Bose–Hubbard model on the square lattice at filling 2/3

Each site of the infinite square lattice holds any number of bosons, n = b†b. A site has 4 neighbours.
H = −Σ_⟨ij⟩ K_ij + Σ u_i, with K_ij = b_i†b_j + h.c. and u = (5/2)n(n − 1).
Bound e, the lowest energy per site at mean density ⟨n⟩ = 2/3.

Bounds and percentage ranges are rounded outwards (lower ends down, upper ends up). Gaps and other percentages come from the printed numbers.

Anderson's bound writes H as a sum of overlapping cluster Hamiltonians h, each at least its lowest level. A chemical potential handles the density: replacing u by v = u + 1.9n shifts e by 19/15. Each h conserves N = Σ n, so small N can be diagonalized (levels at or near the minimum are rounded down, to certified floors). For the tail of large N, h is bounded by a sum of one-site floors, since ±K_ij ≤ n_i + n_j.
A bond has h = −K₁₂ + ¼(v₁ + v₂). On |1, 1⟩, |2, 0⟩ (symmetrized) it is [0.95, −2; −2, 2.2]. For N = 0…2 the lowest levels are 0, −0.5251, −0.52. For whole n the floor is 0.625n² − 1.15n ≥ 0.7n − 1.225 on each end, so h ≥ 0.7N − 2.45, which is at least −0.35 from N = 3 on. So e ≥ −19/15 + 2 × (−0.5251) ≥ −2.317.

For the star of bonds around a site, let h be 0.56u + 0.87n at the centre, plus the mean of 0.44u + 0.89n − 2K over its 4 neighbours. For N = 0…9 the lowest levels are 0, −0.505, −0.784, −0.9156, −0.9157, −0.785, −0.519, −0.119, 0.413, 1.077. For whole n the floor is 1.4n² − 2.53n ≥ 0.7n − 1.83 on the centre and 0.275n² − 0.5525n ≥ 0.7n − 1.405 on each of 4 tips, so h ≥ 0.7N − 7.45, which is at least −0.45 from N = 10 on. The stars add up to H with u replaced by u + 1.76n, so e ≥ −88/75 − 0.9157 ≥ −2.090.

Trial states bound e from above. The best Gutzwiller product of one-site states that was found has probabilities P(0), P(1), … ≈ 0.433, 0.473, 0.089, 0.005, <0.001, … with |⟨b⟩| = 0.78. From its unrounded amplitudes, on-site energy 0.526 and hopping −2.441 give e ≤ −1.915. Products of clusters of 2 sites, holding 1/4 of the bonds, give −1.924. Those of 4 sites, holding 1/2 of the bonds, give −1.935.

In the table, a cluster's bonds first have equal weights within a class, each with its share of its ends. Then each u, n and bond gets its own weight. The chemical potential is optimized for every entry. Sectors up to the listed N are certified one by one, on symmetric states, which hold the lowest level by Perron–Frobenius. A double star is a bond and every bond that touches it. 'With all neighbours' adds every adjacent site, and all bonds among them. Gaps from the reweighted bounds to −1.935 are relative to T = 2.44, the size of the hopping energy in the cluster product.
clusters | sites | N ≤ | states in the largest sector | e ≥ (equal) | e ≥ (reweighted) | gap | seconds
bonds | 2 | 24 | 13 | −2.314 | −2.314 | 16% | 0.07
4-rings | 4 | 7 | 20 | −2.137 | −2.137 | 8.3% | 0.04
stars | 5 | 9 | 71 | −2.092 | −2.089 | 6.3% | 0.2
two 4-rings on one bond | 6 | 11 | 1120 | −2.095 | −2.085 | 6.1% | 0.4
double stars | 8 | 18 | 15464 | −2.055 | −2.042 | 4.4% | 3
bonds with all neighbours | 8 | 18 | 122914 | −2.051 | −2.040 | 4.3% | 39

Once averaged over the lattice's symmetries, a state has the same ⟨n⟩, ⟨u⟩ and ⟨K⟩ throughout each class, and reweighting exploits that. The optimum of the equally weighted bonds with all neighbours has these uncertified averages:
part | averages | its best share of the class's u or K
α: 2 sites of degree 4 | ⟨n⟩ = 0.67, ⟨u⟩ = 0.455 | 0.63
β: 2 sites of degree 1 | ⟨n⟩ = 0.64, ⟨u⟩ = 0.360 | 0.09
γ: 4 sites of degree 2 | ⟨n⟩ = 0.67, ⟨u⟩ = 0.421 | 0.28
1 bond α–α | ⟨K⟩ = 1.22 | 0.25
2 bonds α–β | ⟨K⟩ = 1.23 | 0.21
4 bonds α–γ | ⟨K⟩ = 1.23 | 0.47
2 bonds γ–γ | ⟨K⟩ = 1.27 | 0.07
After reweighting, ⟨u⟩ = 0.440 on sites and ⟨K⟩ = 1.24 on bonds. Leaving the weights of n, of u or of the bonds unoptimized gives −2.043, −2.047 or −2.049. With all weights free, also making equivalent sites agree on every P(n) up to n = 4 adds nothing visible. At the reweighted optimum (−2.040) the 8-site cluster has N = 5 and 6 with weights 0.67 and 0.33, and P(n) ≈ 0.418, 0.500, 0.079, 0.003, <0.001, … on a site of degree 4, against 0.429, 0.480, 0.086, 0.005, <0.001, … in the cluster product. Thus −2.040 ≤ e ≤ −1.935, and the Gutzwiller bound is too high by 0.81% to 5.2% of T.

With the hopping scaled by s, using reweighted two 4-rings on one bond:
s | e ≥ | Gutzwiller e ≤ | its largest |⟨b⟩|
1/4 | −0.375 | −0.297 | 0.62
1/2 | −0.889 | −0.760 | 0.72
3/4 | −1.471 | −1.317 | 0.76
5/4 | −2.715 | −2.533 | 0.79
3/2 | −3.355 | −3.164 | 0.80
2 | −4.651 | −4.448 | 0.80
As e is concave in s, the true hopping energy at s = 1 is at least (−4.651 + 1.935)/1 = −2.716 and at most (−1.935 + 0.889)/0.5 = −2.092.